A Delsarte–Yudin test of the axes through a Reed–Solomon code of length 5 and dimension 2 over GF(9) as a ground state of 1/r² on ℝP³⁹

N = 81 undirected axes in ℝ⁴⁰ act as classical particles. Two at an angle θ have the distance r = sin θ. The energy E sums 1/r² over all 3240 pairs, and E₀ is its minimum. The candidate is the axes through the values of all polynomials of degree below 2 over GF(9) at 5 fixed points, with each symbol replaced by a vertex of a regular simplex in ℝ⁸ centred at 0 and the whole vector normalized.

Bounds are rounded outwards (lower ones down, upper ones up). Unlike other decimals, differences from a bound (also as percentages) use its printed value.

Words that differ in w places have the inner product 1 − (9/40)w. Any 2 symbols determine a word, so inclusion–exclusion counts its partners as 40 at w = 4, 40 at w = 5. For axes these inner products are squared.

With t = cos²θ, a pair has f(t) = 1/(1 − t). The zonal polynomials of ℝP³⁹ are P₁ = (40t − 1)/39, P₂ = (616t² − 84t + 1)/533, P₃ = (32384t³ − 10120t² + 660t − 5)/22919, … Decimals are calculated from unrounded values, and then rounded.
t | partners n | f | P₁ | P₂ | P₃
1/100 | 40 | 100/99 | −1/65 | 277/666250 | 2.7069×10⁻⁵
1/64 | 40 | 64/63 | −1/104 | −83/272896 | 6073/46938112
So E/N = ½ Σ n f = 3120/77. The candidate's structure factors S_k = 1 + Σ n P_k are S₁ = 0, S₂ = 1.0045, S₃ = 1.0063, so it's a 1-design. Any configuration's S_k are sums of squares, and for h = Σ c_k P_k,
2E/N = 81c₀ − h(1) + Σ n (f − h) + Σ_(k≥1) c_k S_k.
A bound needs h ≤ f and c₁, c₂, … ≥ 0.

Interpolating f at its own 1/100, 1/100, 1/64, 1/64 gives Newton coefficients 100/99, 10000/9801, 640000/617463, 1.05295172, and h = 1.02699776 + 1.13065341 P₁ + 1.14909553 P₂ + 0.745201351 P₃. It proves E₀/N ≥ 39.5674, and misses the candidate by (c₂S₂ + c₃S₃)/2 ≈ 0.952.

With S₁ = 0 the 80 partners have the mean t = 41/3200, so Jensen's inequality suggests a tangent nearby. At t = 1/78, f = 78/77 and f′ = 6084/5929, so the tangent is h = 60801/59290 + (59319/59290) P₁. The slack f − h = (6084/5929)(t − 1/78)²/(1 − t) is nonnegative on [0, 1). Hence E₀/N ≥ (81c₀ − h(1))/2 = (81 × 60801/59290 − 156/77)/2, and
40.519151 ≤ E₀/N ≤ 40.519481.

These bounds differ by 0.000330, which is 0.059% of the 0.562 saved over random positions. Of the slack, 50.1% comes from t = 1/100 and 49.9% from t = 1/64. The best of 11 numerical descents stops 0.00041 per particle above the candidate, so its optimality is left open here.